The critical coupling of a finite-range well in three dimensions

(a) A particle in three dimensions has H = p² − λv, with ħ = 1, v = 2 − r³ for r < 1 and v = 0 beyond. Enclose the coupling λ₁ above which it has a negative level with angular momentum ℓ = 1.
(b) As in (a), with v = 3 − r³ in place of 2 − r³.

Bounds are rounded outwards (lower ones down, upper ones up), and β is rounded up. Gaps and percentages come from the rounded numbers as printed.

(a) Writing ψ = rYf(r), with Y a spherical harmonic, makes f a radial function in 5 dimensions, with ∇²f = f″ + 4f′/r and weight r⁴. At zero energy f ∝ 1/r³ outside, so f′(1) = −3f(1). Let G invert f ↦ −∇²f; here Grⁿ = ((n + 5)/3 − rⁿ⁺²)/((n + 2)(n + 5)). Then 1/λ₁ is the top eigenvalue of the positive Birman–Schwinger operator K = Gv. The trace of K is (Gv)(0) = 1/3 − 1/15 = 4/15, so λ₁ ≥ 15/4 = 3.75.

For f > 0 and g = Kf, −∇²g = vf, so Barta's inequality and the Rayleigh quotient of g give inf f/g ≤ λ₁ ≤ ∫vfg/∫vg². Integrals use ∫rⁿ = 1/(n + 5) with the weight.

With f = 1, vf = 2 − r³ and g = (1/120)h, where h = 32 − 24r² + 3r⁵.
  (32 − 24r² + 3r⁵)(f/g − 15/4) = 90r² − 45r⁵/4 = r³(1 − r)(45/4 + 45r/4) + r²(90 − 45r/4) ≥ 0
  ∫vfh = 64/5 − 48/7 − 4 + 3 − 3/13 = 2144/455
  ∫vh² = 2048/5 − 3072/7 − 128 + 128 + 192 − 72 − 192/13 + 54/5 − 1/2 = 78509/910
So λ₁ ≥ 15/4 = 3.75 and λ₁ ≤ 120·(2144/455)/(78509/910) < 6.56.

By the trace, K's other eigenvalues are at most 4/15 − 78509/514560 ≤ 0.12 = β. This f has ∫vf² = 2/5 − 1/8 = 11/40, and Temple's inequality for K gives λ₁ ≥ (∫vfg − β∫vf²)/(∫vg² − β∫vfg) = (268/6825 − 0.12·(11/40))/(78509/13104000 − 0.12·(268/6825)) > 4.89.

So 4.89 ≤ λ₁ ≤ 6.56, a gap of 26% of λ₁ itself. Numerically (uncertified) λ₁ ≈ 6.427. On the same scale the lower bounds 3.75, 3.75 and 4.89 miss it by 42%, 42% and 24%, and the upper by 2.1%.

(b) The trace of K is (Gv)(0) = 1/2 − 1/15 = 13/30, so λ₁ ≥ 30/13 > 2.30.

With f = 1, vf = 3 − r³ and g = (1/120)h, where h = 52 − 36r² + 3r⁵.
  (52 − 36r² + 3r⁵)(f/g − 9/4) = 3 + 81r² − 27r⁵/4 = r³(1 − r)(27/4 + 27r/4) + r²(81 − 27r/4) + 3 ≥ 0
  ∫vfh = 156/5 − 108/7 − 13/2 + 9/2 − 3/13 = 6161/455
  ∫vh² = 8112/5 − 11232/7 − 338 + 432 + 468 − 162 − 24 + 81/5 − 1/2 = 28667/70
So λ₁ ≥ 9/4 = 2.25 and λ₁ ≤ 120·(6161/455)/(28667/70) < 3.97.

By the trace, K's other eigenvalues are at most 13/30 − 372671/1478640 ≤ 0.19 = β. This f has ∫vf² = 3/5 − 1/8 = 19/40, and Temple's inequality for K gives λ₁ ≥ (∫vfg − β∫vf²)/(∫vg² − β∫vfg) = (6161/54600 − 0.19·(19/40))/(28667/1008000 − 0.19·(6161/54600)) > 3.22.

So 3.22 ≤ λ₁ ≤ 3.97, a gap of 19% of λ₁ itself. Numerically (uncertified) λ₁ ≈ 3.901. On the same scale the lower bounds 2.30, 2.25 and 3.22 miss it by 41%, 42% and 17%, and the upper by 1.8%.